Adding strictly correlated dipoles to 8 sites of a square lattice

A finite lattice model has any number of dipoles, at most one per site. The sites are A (0,0), B (0,1), C (1,1), D (0,2), E (5,0), F (6,0), G (5,1), H (6,1):

  A         E F
  B C       G H
  D

The dipolar pair energy 200/r³ is rounded to w = 200, 71, 25, 3, 3, 2, 2, 1, 1, 1, 1 at squared distances r² = 1, 2, 4, 16, 17, 25, 26, 29, 36, 37, 40. For 0 ≤ x ≤ 1 the mean occupations are ρ = A 0.25, B 0.55, C 0.15, D x, E 0.6, F x, G 0.5, H 0.45. A plan is a mixture of configurations (lists of occupied sites) with these means, and V(x) is the least mean repulsion of any plan.

The pair energies are
    B   C   D E   F   G   H
A 200  71  25 2   1   2   1
B     200 200 2   1   2   1
C          71 3   2   3   2
D             1   1   2   1
E               200 200  71
F                    71 200
G                       200

Lower bounds. For a potential u on the sites, let c be the least of repulsion minus summed u over the 256 configurations. Averaging over a plan gives V(x) ≥ c + Σ u_i ρ_i(x), a line of slope u_D + u_F. Each u below is optimal at the stated x, and a configuration that attains c is in brackets.
1. At x = 0, u = (4, 4, 5, 3, 202, 72, 202, 72) has c = 204 − 408 = −204 (AEG) and Σuρ = 258.55 + 75x, so V ≥ 54.55 + 75x.
2. At x = 1, u = (30, 205, 78, 204, 403, 402, 275, 273) has c = 505 − 1314 = −809 (ADEFG) and Σuρ = 634.1 + 606x, so V ≥ −174.9 + 606x.
3. Lines 1 and 2 cross at x ≈ 0.43, where u = (28, 74, 76, 73, 333, 203, 204, 74) has c = 230 − 637 = −407 (ADEF) and Σuρ = 394.2 + 276x, so V ≥ −12.8 + 276x.
4. Lines 1 and 3 cross at x ≈ 0.34, where u = (28, 73, 75, 72, 203, 73, 203, 73) has c = 101 − 376 = −275 (ADEH) and Σuρ = 314.55 + 145x, so V ≥ 39.55 + 145x.
5. Lines 2 and 3 cross at x ≈ 0.49, where u = (28, 203, 76, 202, 402, 272, 273, 143) has c = 230 − 904 = −674 (ADEF) and Σuρ = 572.1 + 474x, so V ≥ −101.9 + 474x.
6. Lines 1 and 4 cross at x ≈ 0.21, where u = (28, 28, 29, 27, 202, 72, 203, 73) has c = 101 − 330 = −229 (ADEH) and Σuρ = 282.3 + 99x, so V ≥ 53.3 + 99x.
7. Lines 3 and 4 cross at x ≈ 0.40, where u = (28, 74, 76, 73, 203, 73, 204, 74) has c = 101 − 378 = −277 (ADEH) and Σuρ = 316.2 + 146x, so V ≥ 39.2 + 146x.
8. Lines 2 and 5 cross at x ≈ 0.55, where u = (29, 204, 77, 203, 402, 402, 274, 273) has c = 503 − 1309 = −806 (ADEFH) and Σuρ = 632.05 + 605x, so V ≥ −173.95 + 605x.
9. Lines 1 and 6 cross at x ≈ 0.05, where u = (27, 27, 28, 26, 202, 72, 202, 72) has c = 28 − 255 = −227 (ADE) and Σuρ = 280.4 + 98x, so V ≥ 53.4 + 98x.
10. Lines 4 and 6 cross at x ≈ 0.30, where u = (28, 28, 30, 27, 203, 73, 203, 73) has c = 101 − 331 = −230 (ADEH) and Σuρ = 283.05 + 100x, so V ≥ 53.05 + 100x.

Upper bounds. At both ends, and wherever the highest line changes, a plan attains it:
x = 0: 0.25 AEH + 0.25 BG + 0.2 BEH + 0.15 CG + 0.05 BE + 0.05 BEG + 0.05 EG costs 0.25·74 + 0.25·2 + 0.2·74 + 0.15·3 + 0.05·2 + 0.05·204 + 0.05·200 = 54.55.
Lines 1 and 9, x = 1.15/23 = 0.05: 0.2 AEH + 0.2 BEH + 0.2 BG + 0.15 CG + 0.1 BEG + 0.05 AFG + 0.05 BE + 0.05 DEH costs 0.2·74 + 0.2·74 + 0.2·2 + 0.15·3 + 0.1·204 + 0.05·74 + 0.05·2 + 0.05·73 = 58.3.
Lines 9 and 6, x = 0.1: 0.3 BEH + 0.15 BG + 0.15 CG + 0.1 AEH + 0.1 AFG + 0.1 BEG + 0.05 ADE + 0.05 DEH costs 0.3·74 + 0.15·2 + 0.15·3 + 0.1·74 + 0.1·74 + 0.1·204 + 0.05·28 + 0.05·73 = 63.2.
Lines 6 and 10, x = 0.25: 0.25 BEH + 0.2 BFG + 0.15 ADEH + 0.15 CG + 0.1 BEG + 0.05 ADE + 0.05 AFG + 0.05 DEH costs 0.25·74 + 0.2·74 + 0.15·101 + 0.15·3 + 0.1·204 + 0.05·28 + 0.05·74 + 0.05·73 = 78.05.
Lines 10 and 4, x = 13.5/45 = 0.3: 0.3 BFG + 0.25 ADEH + 0.15 BEH + 0.1 BEG + 0.1 CG + 0.05 CE + 0.05 DEH costs 0.3·74 + 0.25·101 + 0.15·74 + 0.1·204 + 0.1·3 + 0.05·3 + 0.05·73 = 83.05.
Lines 4 and 7, x = 0.35: 0.35 BFG + 0.25 ADEH + 0.1 BEG + 0.1 BEH + 0.05 CDE + 0.05 CEH + 0.05 CG + 0.05 DEH costs 0.35·74 + 0.25·101 + 0.1·204 + 0.1·74 + 0.05·75 + 0.05·76 + 0.05·3 + 0.05·73 = 90.3.
Lines 7 and 3, x = 52/130 = 0.4: 0.4 BFG + 0.25 ADEH + 0.1 BEG + 0.05 BEH + 0.05 CDE + 0.05 CDEH + 0.05 CEH + 0.05 DEH costs 0.4·74 + 0.25·101 + 0.1·204 + 0.05·74 + 0.05·75 + 0.05·149 + 0.05·76 + 0.05·73 = 97.6.
Lines 3 and 5, x = 89.1/198 = 0.45: 0.4 BFG + 0.25 ADEH + 0.15 CDEH + 0.1 BEG + 0.05 BEH + 0.05 DEF costs 0.4·74 + 0.25·101 + 0.15·149 + 0.1·204 + 0.05·74 + 0.05·202 = 111.4.
Lines 5 and 8, x = 72.05/131 = 0.55: 0.4 BFG + 0.25 ADEH + 0.15 CDEH + 0.05 BDEF + 0.05 BDEH + 0.05 BEFG + 0.05 DEFG costs 0.4·74 + 0.25·101 + 0.15·149 + 0.05·405 + 0.05·276 + 0.05·476 + 0.05·475 = 158.8.
Lines 8 and 2, x = 0.95: 0.25 BDEFH + 0.25 BDFG + 0.15 ADEFH + 0.15 CDFG + 0.05 ADEF + 0.05 ADEH + 0.05 BEFG + 0.05 DEFG costs 0.25·678 + 0.25·277 + 0.15·503 + 0.15·150 + 0.05·230 + 0.05·101 + 0.05·476 + 0.05·475 = 400.8.
x = 1: 0.25 BDEFH + 0.25 BDFG + 0.2 ADEFH + 0.15 CDFG + 0.05 ADEF + 0.05 BDEFG + 0.05 DEFG costs 0.25·678 + 0.25·277 + 0.2·503 + 0.15·150 + 0.05·230 + 0.05·680 + 0.05·475 = 431.1.
Mixing neighbouring plans attains it in between, so V is exact throughout. Its greatest sag below its end-to-end chord is 112.6, and relative to that the largest gap was 17% with 2 lines, 7.5% with 3, 7.2% with 4, 3.5% with 5, 0.35% with 6 or 7 and 0.043% with 8 or 9.

At a kink two potentials are optimal, so their difference stops a combination of counts n from fluctuating:
x | slope | in every optimal plan
0.05 | 75 → 98 | n(ABCD) = 1
0.1 | 98 → 99 | n(ABCDGH) = 2
0.25 | 99 → 100 | n(CEF) = 1
0.3 | 100 → 145 | n(BCD) = 1
0.35 | 145 → 146 | n(BCDGH) = 2
0.4 | 146 → 276 | n(EF) = 1
0.45 | 276 → 474 | 43n(BD) + 23n(EFGH) = 89
0.55 | 474 → 605 | 130n(FH) + n(ABCDG) = 132
0.95 | 605 → 606 | n(ABCDEG) = 3
For any bias b between 276 and 474, V(x) − bx is least at x = 0.45. The mean total is whole at x = 0.75, with no kink.